The best order of 8 unequal inverse-square repellers on a ring

8 classical particles move on a circle of radius 1: 6 of kind A (charge q = 2) and 2 of kind B (charge q = 3). A pair at chord distance r adds qq′/r². Find the order in the ground state, and enclose its energy E₀.

Bounds, including the cost of other orders, are rounded outwards (lower ones down, upper ones up), and the closest rival's energy down and its slack up. Percentages come from the printed bounds.

Clusters first. Each pair is best off diametrically opposite, which gives AA 15 × 1, AB 12 × 1.5, BB 1 × 2.25. So E₀ ≥ 35.25. The sum of a triple's three such pair energies has the minimum (certified as below) AAA 4.000 (×20), AAB 5.303 (×30), ABB 6.956 (×6). Each pair lies in 6 triples, and dividing the total by 6 gives E₀ ≥ 46.80. The 70 clusters of 4, divided by 15, give 58.33. The 56 clusters of 5, divided by 20, give 69.88.

In a fixed cyclic order a pair's angle θ stays between 0 and 2π, and with r = 2 sin(θ/2) its energy has a second derivative of at least (1/8)qq′. Under shifts δ with Σqδ = 0, the pairs' Taylor terms ½ × (1/8)qq′(δ − δ′)² add up to (9/8)Σqδ², as Σq = 18. So trial angles with net torques G (per radian) bound their whole order by E ≥ E_trial − Σ (2/9)G²/q. Take AAABAAAB at 0, 42.37, 84.74, 132.37, 180, 222.37, 264.74, 312.37 degrees. For each later particle, a row gives the distance, the pair energy and the torque on that particle, each calculated from the angles.
A₁ | 0.72276, 7.6572113, 19.75681 | 1.34783, 2.2018561, 2.41388 | 1.82971, 1.792205, 0.79102 | 2, 1, 0 | 1.86484, 1.150213, −0.44579 | 1.47762, 1.8320464, −1.67113 | 0.80757, 9.2000733, −20.84458
A₂ | 0.72276, 7.6572113, 19.75681 | 1.41421, 3, 3 | 1.86484, 1.150213, 0.44579 | 2, 1, 0 | 1.86484, 1.150213, −0.44579 | 1.41421, 3, −3
A₃ | 0.80757, 9.2000733, 20.84458 | 1.47762, 1.8320464, 1.67113 | 1.86484, 1.150213, 0.44579 | 2, 1, 0 | 1.82971, 1.792205, −0.79102
B₄ | 0.80757, 9.2000733, 20.84458 | 1.41421, 3, 3 | 1.82971, 1.792205, 0.79102 | 2, 2.25, 0
A₅ | 0.72276, 7.6572113, 19.75681 | 1.34783, 2.2018561, 2.41388 | 1.82971, 1.792205, 0.79102
A₆ | 0.72276, 7.6572113, 19.75681 | 1.41421, 3, 3
A₇ | 0.80757, 9.2000733, 20.84458
particle | G | slack
A₁ | −0.00021 | 4.9×10⁻⁹
A₂ | 0 | 0
A₃ | 0.00021 | 4.9×10⁻⁹
B₄ | 0 | 0
A₅ | −0.00021 | 4.9×10⁻⁹
A₆ | 0 | 0
A₇ | 0.00021 | 4.9×10⁻⁹
B₈ | 0 | 0
The rows' pair energies sum to 24.8336051 + 16.9576373 + 14.9745377 + 16.2422783 + 11.6512724 + 10.6572113 + 9.2000733. The minimum for AAABAAAB is therefore in [104.516615, 104.516616].

trial for AAABAAAB | lower | upper | gap/E₀
equal spacing | 76 | 106 | 29%
equilibrium rounded to 5° | 65 | 106 | 39%
equilibrium rounded to 1° | 102.9 | 104.6 | 1.6%
equilibrium rounded to 0.1° | 104.499 | 104.517 | 0.017%
Measured from the final upper bound, the cluster bounds leave 66%, 55%, 44% and 33%.

The closest rival, AAAABAAB, taken at 0, 42.32, 84.48, 126.8, 174.42, 222.11, 264.69, 312.38, has the torques 0.00443, −0.0115, 0.0115, −0.00443, 0.00512, 0.00241, −0.00241, −0.00512, so it can't go below its energy less its slack, 104.52236 − 0.00004 = 104.52232. Certifying all 4 orders (up to rotation and reflection) at their equilibria, in interval arithmetic, took under 0.01 s.
rank | order | spacings, each to the nearest degree | E, at least
1 | AAABAAAB | 42, 42, 48, 48, 42, 42, 48, 48 | 104.516615
2 | AAAABAAB | 42, 42, 42, 48, 48, 43, 48, 48 | 104.52236
3 | AAAAABAB | 42, 42, 42, 42, 48, 48, 48, 48 | 104.5483
4 | AAAAAABB | 42, 42, 42, 42, 42, 48, 54, 48 | 104.669
The first equilibrium's energy is at most 104.516616. So 104.516615 ≤ E₀ ≤ 104.516616, and the ground state is AAABAAAB. Any inequivalent order costs at least 0.0057 more, about 0.0055% of E₀.